Shifting the density of three strictly correlated atoms on 6 sites of a Lieb lattice

A finite lattice model has three atoms, at most one per site. The sites are A (2,0), B (1,1), C (2,1), D (0,3), E (1,3), F (2,3). The soft-core pair energy 200/(1 + r⁶/64) is rounded to w = 197, 178, 100, 68, 22, 16, 12, 6 at squared distances r² = 1, 2, 4, 5, 8, 9, 10, 13. For 0 ≤ x ≤ 0.9 the mean occupations are ρ = A 1 − x, B 0.6, C 0.9 − x, D 0.1 + x, E 0.1 + x, F 0.3. A plan is a mixture of configurations (lists of occupied sites) with these means, and V(x) is the least mean repulsion of any plan.

The pair energies are
    B   C  D   E   F
A 178 197  6  12  16
B     197 68 100  68
C         22  68 100
D            197 100
E                197

Lower bounds. For a potential u on the sites, let c be the least of repulsion minus summed u over the 20 configurations. Averaging over a plan gives V(x) ≥ c + Σ u_i ρ_i(x), a line of slope u_D + u_E − u_A − u_C. Each u below is optimal at the stated x, and a configuration that attains c is in brackets.
1. At x = 0, u = (295, 347, 398, 0, 52, 88) has c = 572 − 1040 = −468 (ABC) and Σuρ = 893 − 641x, so V ≥ 425 − 641x.
2. At x = 0.9, u = (0, 150, 72, 279, 408, 279) has c = 215 − 687 = −472 (ADE) and Σuρ = 307.2 + 615x, so V ≥ −164.8 + 615x.
3. Lines 1 and 2 cross at x ≈ 0.47, where u = (0, 114, 75, 36, 114, 24) has c = 290 − 228 = 62 (ABE) and Σuρ = 158.1 + 75x, so V ≥ 220.1 + 75x.
4. Lines 1 and 3 cross at x ≈ 0.29, where u = (78, 140, 127, 0, 52, 24) has c = 290 − 270 = 20 (ABE) and Σuρ = 288.7 − 153x, so V ≥ 308.7 − 153x.
5. Lines 2 and 3 cross at x ≈ 0.71, where u = (0, 150, 72, 75, 204, 75) has c = 290 − 354 = −64 (ABE) and Σuρ = 205.2 + 207x, so V ≥ 141.2 + 207x.
6. Lines 1 and 4 cross at x ≈ 0.24, where u = (285, 347, 334, 0, 52, 24) has c = 572 − 966 = −394 (ABC) and Σuρ = 806.2 − 567x, so V ≥ 412.2 − 567x.
7. Lines 3 and 4 cross at x ≈ 0.39, where u = (52, 140, 127, 0, 78, 50) has c = 290 − 270 = 20 (ABE) and Σuρ = 273.1 − 101x, so V ≥ 293.1 − 101x.
8. Lines 3 and 5 cross at x ≈ 0.60, where u = (0, 114, 72, 39, 114, 21) has c = 290 − 228 = 62 (ABE) and Σuρ = 154.8 + 81x, so V ≥ 216.8 + 81x.
9. Lines 1 and 6 cross at x ≈ 0.17, where u = (285, 347, 388, 0, 52, 78) has c = 572 − 1020 = −448 (ABC) and Σuρ = 871 − 621x, so V ≥ 423 − 621x.
10. Lines 3 and 7 cross at x ≈ 0.41, where u = (2, 90, 77, 12, 90, 0) has c = 290 − 182 = 108 (ABE) and Σuρ = 135.5 + 23x, so V ≥ 243.5 + 23x.

Upper bounds. At both ends, and wherever the highest line changes, a plan attains it:
x = 0: 0.5 ABC + 0.2 ACF + 0.1 ABF + 0.1 ACD + 0.1 ACE costs 0.5·572 + 0.2·313 + 0.1·262 + 0.1·225 + 0.1·277 = 425.
Lines 1 and 9, x = 2/20 = 0.1: 0.3 ABC + 0.2 ABF + 0.2 ACD + 0.2 ACE + 0.1 BCF costs 0.3·572 + 0.2·262 + 0.2·225 + 0.2·277 + 0.1·365 = 360.9.
Lines 9 and 6, x = 10.8/54 = 0.2: 0.3 ABF + 0.3 ACE + 0.2 BCD + 0.1 ABC + 0.1 ACD costs 0.3·262 + 0.3·277 + 0.2·287 + 0.1·572 + 0.1·225 = 298.8.
Lines 6 and 4, x = 103.5/414 = 0.25: 0.3 ABF + 0.3 ACE + 0.25 BCD + 0.1 ACD + 0.05 ABE costs 0.3·262 + 0.3·277 + 0.25·287 + 0.1·225 + 0.05·290 = 270.45.
Lines 4 and 7, x = 15.6/52 = 0.3: 0.3 ACE + 0.3 BCD + 0.2 ABF + 0.1 ABE + 0.1 ADF costs 0.3·277 + 0.3·287 + 0.2·262 + 0.1·290 + 0.1·122 = 262.8.
Lines 7 and 10, x = 49.6/124 = 0.4: 0.3 ADF + 0.2 ABE + 0.2 BCD + 0.2 BCE + 0.1 ACE costs 0.3·122 + 0.2·290 + 0.2·287 + 0.2·365 + 0.1·277 = 252.7.
Lines 10 and 3, x = 23.4/52 = 0.45: 0.3 ADF + 0.25 ABE + 0.2 BCE + 0.15 BCD + 0.1 CDE costs 0.3·122 + 0.25·290 + 0.2·365 + 0.15·287 + 0.1·287 = 253.85.
Lines 3 and 8, x = 3.3/6 = 0.55: 0.35 ABE + 0.3 CDE + 0.2 BDF + 0.1 ADF + 0.05 BCD costs 0.35·290 + 0.3·287 + 0.2·236 + 0.1·122 + 0.05·287 = 261.35.
Lines 8 and 5, x = 75.6/126 = 0.6: 0.3 ABE + 0.3 BDF + 0.3 CDE + 0.1 ADE costs 0.3·290 + 0.3·236 + 0.3·287 + 0.1·215 = 265.4.
Lines 5 and 2, x = 306/408 = 0.75: 0.3 BDE + 0.25 ADE + 0.15 BDF + 0.15 BEF + 0.15 CDE costs 0.3·365 + 0.25·215 + 0.15·236 + 0.15·365 + 0.15·287 = 296.45.
x = 0.9: 0.6 BDE + 0.3 DEF + 0.1 ADE costs 0.6·365 + 0.3·494 + 0.1·215 = 388.7.
Mixing neighbouring plans attains it in between, so V is exact throughout. Its greatest sag below its end-to-end chord is 156.17, and relative to that the largest gap was 84% with 2 lines, 15% with 3, 9.7% with 4, 3.1% with 5, 3.0% with 6 and 1.2% with 7 to 9.

At a kink two potentials are optimal, so their difference stops a combination of counts n from fluctuating:
x | slope | in every optimal plan
0.1 | −641 → −621 | n(BDE) = 1
0.2 | −621 → −567 | n(CF) = 1
0.25 | −567 → −153 | n(DEF) = 1
0.3 | −153 → −101 | n(EF) − n(A) = 0
0.4 | −101 → 23 | n(DE) = 1
0.45 | 23 → 75 | n(AC) = 1
0.55 | 75 → 81 | n(D) − n(CF) = 0
0.6 | 81 → 207 | 5n(E) + 3n(F) + 2n(BD) = 7, and also n(EF) = 1
0.75 | 207 → 615 | n(DEF) = 2
For any bias b between −567 and −153, V(x) − bx is least at x = 0.25.